A copper complex with 23 nuclei, in a field

An electron spin 1/2 has H = 1000 Sᶻ + Σ A S·I (model values, MHz) with 1 × ⁶³Cu (I = 3/2, A = 60), 8 × ¹⁴N (I = 1, A = 50), 8 × ³⁵Cl (I = 3/2, A = 6), 2 × ¹H (I = 1/2, A = 4) and 4 × ¹⁴N (I = 1, A = −2). Bound the lowest energy E at M = Sᶻ + Σ Iᶻ = −16, 0 and 8.

Bounds are rounded outwards (lower ones down, upper ones up), and the pieces' minima and the coefficients in Hψ/ψ are rounded down. Gains and percentages come from the printed bounds.

A star of bonds has no sign problem, so by Perron–Frobenius each group's total spin K is maximal in the lowest state, K = (3/2, 8, 12, 1, 4). Give each a piece A S·K + βSᶻ − μm, with m = Sᶻ + Kᶻ. These sum to H − μM if Σβ = 1000 + 4μ, and then E ≥ μM + the sum of their minima. Their lower Breit–Rabi levels are −A/4 − μm − ½√(A²(K+½)² + 2Aβm + β²), or AK/2 ± β/2 − μm in the stretched states m = ±(K+½). With μ = 0, β = (403, 512, 62, 23, 0) gives E ≥ −252.260 − 467.135 − 68.629 − 13.817 − 4.000 = −805.841 at every M.

Barta's bound is E ≥ min Hψ/ψ for any ψ > 0, with the off-diagonal elements made negative. View a group as 2K qubits with n up, and take ψ = Π zⁿ. To the diagonal energy, flip-flops add −Σ|A|z(2K − n)/2 with the electron up, and −Σ|A|n/(2z) with it down.

M = −16. The basis state Sᶻ = −1/2, Kᶻ = (3/2, 0, −12, −1, −4) gives E ≤ −(1000 + 60×3/2 − 6×12 − 4×1 + 2×4)/2 = −511. With μ = −21.7 the minima are:
  A = 60, β = 161, at m = 1: −15 + 21.7 − ½√(120² + 19320 + 161²) ≥ −115.408
  A = 50, β = 736.2, at m = −1/2: −12.5 − 10.85 − ½√(425² − 36810 + 736.2²) ≥ −437.417
  A = 6, β = 62, at m = −25/2 (stretched): 36 − 31 − 271.25 ≥ −266.250
  A = 4, β = −17, at m = −3/2 (stretched): 2 + 8.5 − 32.55 ≥ −22.050
  A = −2, β = −29, at m = −9/2 (stretched): −4 + 14.5 − 97.65 ≥ −87.150
So E ≥ −115.408 − 437.417 − 266.250 − 22.050 − 87.150 + 347.2 = −581.075. With z = (2.36, 1.67, 0.0811, 0.622, 1), Hψ/ψ is at least:
  electron up, Σn = 10: −675.728 + 100.8n₁ + 66.75n₂ + 3.243n₃ + 3.244n₄, least at (0, 0, 2, 0, 8): −669.242
  electron down, Σn = 11: −221 − 42.712n₁ − 39.971n₂ − 39.992n₃ − 5.216n₄, least at (3, 0, 8, 0, 0): −669.072
So E ≥ −669.242 by Barta. Diagonalizing 1086 states certifies [−569.167, −569.166], with ⟨Kᶻ⟩ ≈ (0.62, 0.79, −11.97, −1.00, −4.00).

M = 0. The basis state Sᶻ = −1/2, Kᶻ = (3/2, 8, −4, −1, −4) gives E ≤ −(1000 + 60×3/2 + 50×8 − 6×4 − 4×1 + 2×4)/2 = −735. With μ = −3.2 the minima are:
  A = 60, β = 329, at m = 1: −15 + 3.2 − ½√(120² + 39480 + 329²) ≥ −213.122
  A = 50, β = 372, at m = 15/2: −12.5 + 24 − ½√(425² + 279000 + 372²) ≥ −375.156
  A = 6, β = 288, at m = −9/2: −1.5 − 14.4 − ½√(75² − 15552 + 288²) ≥ −151.009
  A = 4, β = 7.2, at m = −1/2: −1 − 1.6 − ½√(6² − 28.8 + 7.2²) ≥ −6.442
  A = −2, β = −9, at m = −9/2 (stretched): −4 + 4.5 − 14.4 ≥ −13.900
So E ≥ −213.122 − 375.156 − 151.009 − 6.442 − 13.900 = −759.629. With z = (2.37, 2.37, 2.37, 1, 1), Hψ/ψ is at least:
  electron up, Σn = 26: −1122.94 + 101.1n₁ + 84.25n₂ + 10.11n₃ + 4n₄, least at (0, 0, 16, 2, 8): −953.18
  electron down, Σn = 27: −221 − 42.659n₁ − 35.549n₂ − 4.266n₃ − 4n₄, least at (3, 16, 8, 0, 0): −951.889
So E ≥ −953.18 by Barta. Diagonalizing 3632 states certifies [−745.110, −745.109], with ⟨Kᶻ⟩ ≈ (1.49, 7.96, −3.97, −0.99, −4.00).

M = 8. The basis state Sᶻ = −1/2, Kᶻ = (3/2, 8, 4, −1, −4) gives E ≤ −(1000 + 60×3/2 + 50×8 + 6×4 − 4×1 + 2×4)/2 = −759. With μ = −2.7 the minima are:
  A = 60, β = 339, at m = 1: −15 + 2.7 − ½√(120² + 40680 + 339²) ≥ −218.456
  A = 50, β = 390, at m = 15/2: −12.5 + 20.25 − ½√(425² + 292500 + 390²) ≥ −387.606
  A = 6, β = 255, at m = 7/2: −1.5 + 9.45 − ½√(75² + 10710 + 255²) ≥ −134.669
  A = 4, β = 13, at m = −3/2 (stretched): 2 − 6.5 − 4.05 ≥ −8.550
  A = −2, β = −7.8, at m = −9/2 (stretched): −4 + 3.9 − 12.15 ≥ −12.250
So E ≥ −218.456 − 387.606 − 134.669 − 8.550 − 12.250 − 21.6 = −783.131. With z = (2.5, 2.5, 28, 1.8, 1), Hψ/ψ is at least:
  electron up, Σn = 34: −3035.2 + 105n₁ + 87.5n₂ + 87n₃ + 5.6n₄, least at (0, 0, 24, 2, 8): −936
  electron down, Σn = 35: −221 − 42n₁ − 35n₂ − 3.108n₃ − 3.112n₄, least at (3, 16, 14, 2, 0): −956.736
So E ≥ −956.736 by Barta. Diagonalizing 2788 states certifies [−768.781, −768.780], with ⟨Kᶻ⟩ ≈ (1.49, 7.97, 4.02, −0.99, −4.00).

Each bound's distance from the upper end of E's enclosure, relative to that end's gain below the basis state. The last two bounds optimize a log ψ that is quadratic in the n's:
M | gain | pieces | Barta | quadratic, lower | quadratic, upper
−16 | 58.166 | 20% | 172% | −569.45 (0.49%) | −569.166 (<0.01%)
0 | 10.109 | 144% | 2058% | −755.93 (107%) | −745.083 (0.26%)
8 | 9.78 | 147% | 1922% | −778.64 (101%) | −768.763 (0.17%)